Anticommutation bounds for Ising bonds with mixed axes on a sawtooth chain of 7 triangles

With Pauli matrices X, Y, Z on 15 sites, H is the sum of
XᵢXⱼ on i–j = 1–2, 2–3, 3–4, 3–5, 5–6, 7–8, 8–9, 10–11, 11–13, 12–13, 13–14, 14–15
3ZᵢZⱼ on i–j = 4–5, 6–7, 9–10, 11–12
3YᵢYⱼ on i–j = 1–3, 5–7, 7–9, 9–11, 13–15
Bound its lowest eigenvalue E₀.

Bounds, including those on the stars' eigenvalues, are rounded outwards (lower ones down, upper ones up). Percentages come from the printed bounds.

The 21 terms alone give E₀ ≥ −12×1 − 9×3 = −39. If strings P anticommute in pairs, (Σ cP)² = Σ c². Split H into such groups, and add up their minima:
  X₁X₂ + 3Y₁Y₃ ≥ −√10
  X₃X₅ + 3Z₄Z₅ + 3Y₅Y₇ ≥ −√19
  X₅X₆ + 3Z₆Z₇ ≥ −√10
  X₈X₉ + 3Z₉Z₁₀ + 3Y₇Y₉ ≥ −√19
  X₁₁X₁₃ + 3Z₁₁Z₁₂ + 3Y₉Y₁₁ ≥ −√19
  X₁₃X₁₄ + 3Y₁₃Y₁₅ ≥ −√10
  the 6 terms left, one by one, ≥ −6
So E₀ ≥ −3×√10 − 6×1 − 3×√19 ≥ −28.564.

Halving some terms between two groups does better:
  X₁X₂ + 1.5Y₁Y₃ ≥ −√3.25
  X₂X₃ + 1.5Y₁Y₃ ≥ −√3.25
  X₃X₄ + 1.5Z₄Z₅ ≥ −√3.25
  X₃X₅ + 1.5Z₄Z₅ + 1.5Y₅Y₇ ≥ −√5.5
  X₅X₆ + 1.5Z₆Z₇ + 1.5Y₅Y₇ ≥ −√5.5
  X₇X₈ + 1.5Z₆Z₇ + 1.5Y₇Y₉ ≥ −√5.5
  X₈X₉ + 1.5Z₉Z₁₀ + 1.5Y₇Y₉ ≥ −√5.5
  X₁₀X₁₁ + 1.5Z₉Z₁₀ + 1.5Y₉Y₁₁ ≥ −√5.5
  X₁₁X₁₃ + 1.5Z₁₁Z₁₂ + 1.5Y₉Y₁₁ ≥ −√5.5
  X₁₂X₁₃ + 1.5Z₁₁Z₁₂ ≥ −√3.25
  X₁₃X₁₄ + 1.5Y₁₃Y₁₅ ≥ −√3.25
  X₁₄X₁₅ + 1.5Y₁₃Y₁₅ ≥ −√3.25
So E₀ ≥ −6×√3.25 − 6×√5.5 ≥ −24.888.

Or split H into stars, each with half of each of one site's bonds. Their lowest eigenvalues are at least −1.582 for {1,4,6,10,12,15}, −1 for {2,8,14}, −2.122 for {3,13}, −2.346 for {5,11} and −3.392 for {7,9}, so E₀ ≥ −28.212.

From above, take a stabilizer state with Z₄Z₅ = Z₆Z₇ = Z₉Z₁₀ = Z₁₁Z₁₂ = Y₁Y₃ = Y₁₃Y₁₅ = −1. The other 15 terms average 0, as each anticommutes with one of these (X₁X₂ with Y₁Y₃, X₂X₃ with Y₁Y₃, X₃X₄ with Z₄Z₅, X₃X₅ with Z₄Z₅, X₅X₆ with Z₄Z₅, X₇X₈ with Z₆Z₇, X₈X₉ with Z₉Z₁₀, X₁₀X₁₁ with Z₉Z₁₀, …). So E₀ ≤ −6×3 = −18.

A Lanczos vector on 32,768 states certifies E₀ ≤ −22.94575. Relative to that upper bound, the groups are 8.5% off, the stars 23% and the stabilizer state 22%. A moment bound minimizes ⟨H⟩ requiring only ⟨O†O⟩ ≥ 0, for O in the span of 1 and:
  the 45 single Paulis (33 moments after symmetry): no gain over −39
  the 21 terms, knowing only which anticommute (Lovász): E₀ ≥ −24.634, 7.4% off
  the terms, with their true products (105 moments): E₀ ≥ −24.634, 7.4% off
  + all strings on a site or bond (313 moments): E₀ ≥ −23.582, 2.8% off
  + products of touching terms (573 moments, 0.2 s): E₀ ≥ −23.068, 0.53% off
  + products of any two terms (2426 moments, 11 s): E₀ ≥ −22.961, 0.066% off

Uncertified means of each type of term:
term | Lovász | last relaxation | a ground state
XX | −0.531 | −0.468 | −0.467
ZZ | −0.731 | −0.705 | −0.707
YY | −0.633 | −0.593 | −0.590